Partition function of an Ising antiferromagnet on a 3×4 patch of the triangular lattice

Spins σ = ±1 on sites a to l have H = −ΣJσσ′ over 23 bonds.
J = −1: ae, af, bg, cd, cg, ch, ei, ej, fg, gh, gl, hl
J = −2: ab, bc, bf, dh, ef, fj, fk, gk, ij, jk, kl
Bound ln Z at kT = 2.

Bounds are rounded outwards (lower ones down, upper ones up), and the gaps between them come from the printed numbers.

As a trial state, keep only the tree ab, bc, bf, dh, ef, ei, gk, hl, ij, jk, kl. Correlations multiply along it, with t₁ = tanh(1/2) = 0.4621 and t₂ = tanh(1) = 0.7616, so the other bonds' J⟨σσ⟩ are: ae via bf, t₂³; af via b, −t₂²; bg via feijk, −t₁t₂⁵; cd via bfeijklh, t₁²t₂⁷; cg via bfeijk, t₁t₂⁶; ch via bfeijkl, −t₁²t₂⁶; ej via i, −t₁t₂; fg via eijk, t₁t₂⁴; fj via ei, 2t₁t₂²; fk via eij, −2t₁t₂³; gh via kl, t₁t₂²; gl via k, −t₂². Gibbs–Bogoliubov adds (−t₁t₂ − 2t₂² + 3t₁t₂² + t₂³ − 2t₁t₂³ + t₁t₂⁴ − t₁t₂⁵ + t₁t₂⁶ − t₁²t₂⁶ + t₁²t₂⁷)/T to 12 ln 2 + 9 ln cosh(1) + 2 ln cosh(1/2), so ln Z ≥ 12.183. Retuning the tree's correlations gives 12.264, with hl moving most, to −0.63.

If a random tree contains each bond with probability ρ, then H is the mean of tree models with couplings J/ρ, and convexity bounds ln Z from above. With the three trees
ae, bc, bf, cd, ej, fj, gk, hl, ij, jk, kl
af, bc, bg, dh, ef, ei, fj, fk, gh, gk, gl
ab, bf, cg, ch, dh, ef, fg, fk, ij, jk, kl
equally likely, ln Z ≤ 12 ln 2 + (1/3) ln cosh(3) + (32/3) ln cosh(3/2) ≤ 18.213. Weighting all spanning trees by Π|J| makes ρ = |J| times the effective resistance: it runs from about 0.28 on fg to about 0.75 on dh. The unrounded values give 18.290.

Any n sites can hold Σρ ≤ n − 1, and within that limit the best ρ evens out |J|/ρ. Taking the densest part each time, and then contracting it, gives the bonds among a, b, e, f, g, j, k, with Σ|J| = 19 for six tree bonds; then the rest, with Σ|J| = 15 for five tree bonds. So ln Z ≤ 12 ln 2 + 6 ln cosh(19/12) + 5 ln cosh(3/2) ≤ 18.184, whatever the signs.

Splitting Z by the relative signs of some spins merges them into one, which feels the sum of their fields. Each line bounds one branch's ln Z with its own best ρ, after any constant ΣJσσ′/T among the merged spins.
f = j: field −a − 2b − 3e − g − 2i − 4k; −1 + 11 ln 2 + ln cosh(2) + 4 ln cosh(13/8) + 5 ln cosh(3/2) ≤ 16.1064
f = −j: field −a − 2b − e − g + 2i; 1 + 11 ln 2 + 8 ln cosh(21/16) + 2 ln cosh(5/4) ≤ 15.4105
f = j = b: field −3a − 2c − 3e − 2g − 2i − 4k; −2 + 10 ln 2 + 2 ln cosh(2) + 2 ln cosh(7/4) + 5 ln cosh(3/2) ≤ 14.032
f = j = −b: field a + 2c − 3e − 2i − 4k; 10 ln 2 + ln cosh(2) + 2 ln cosh(3/2) + 5 ln cosh(7/5) + ln cosh(1) ≤ 14.231
f = −j = b: field −3a − 2c − e − 2g + 2i; 10 ln 2 + ln cosh(3/2) + 6 ln cosh(4/3) + 2 ln cosh(5/4) ≤ 13.303
f = −j = −b: field a + 2c − e + 2i; 2 + 10 ln 2 + 2 ln cosh(5/4) + 3 ln cosh(7/6) + 4 ln cosh(1) ≤ 13.637
The table sums Z over these branches and those of further splits, giving each its own retuned tree for the lower bound. The spins are picked greedily for the upper bound, in an untimed search. Gaps are relative to ln Z − 12 ln 2, which by enumeration is 4.373.
spins merged | ln Z ≥ | ln Z ≤ | gap | time
fj | 12.450 | 16.511 | 93% | 0.1 s
fjb | 12.507 | 15.249 | 63% | 0.2 s
fjbe | 12.541 | 14.556 | 46% | 0.3 s
fjbeg | 12.581 | 14.160 | 36% | 0.6 s
fjbegl | 12.645 | 13.309 | 15% | 0.8 s
fjbeglc | 12.657 | 13.073 | 9.5% | 1 s
fjbeglcd | 12.691 | 12.692 | 0.023% | 0.2 s

Of twelve rings of 3 bonds, all are frustrated; of 13 rings of 4 bonds, none is frustrated. Enumeration gives the levels −20 (×2), −18 (×4), −16 (×28), −14 (×56), … and ln Z = 12.691. Bethe's choice ρ = 1 gives 14.531, which the bounds already show to be too high. At other temperatures, without branching, ln Z is bounded as follows.
T | tree ≥ | exact | reweighted ≤
8 | 8.60 | 8.70 | 9.12
4 | 9.40 | 9.65 | 11.33
1 | 21.01 | 21.18 | 34.72
1/2 | 40.72 | 40.73 | 68.70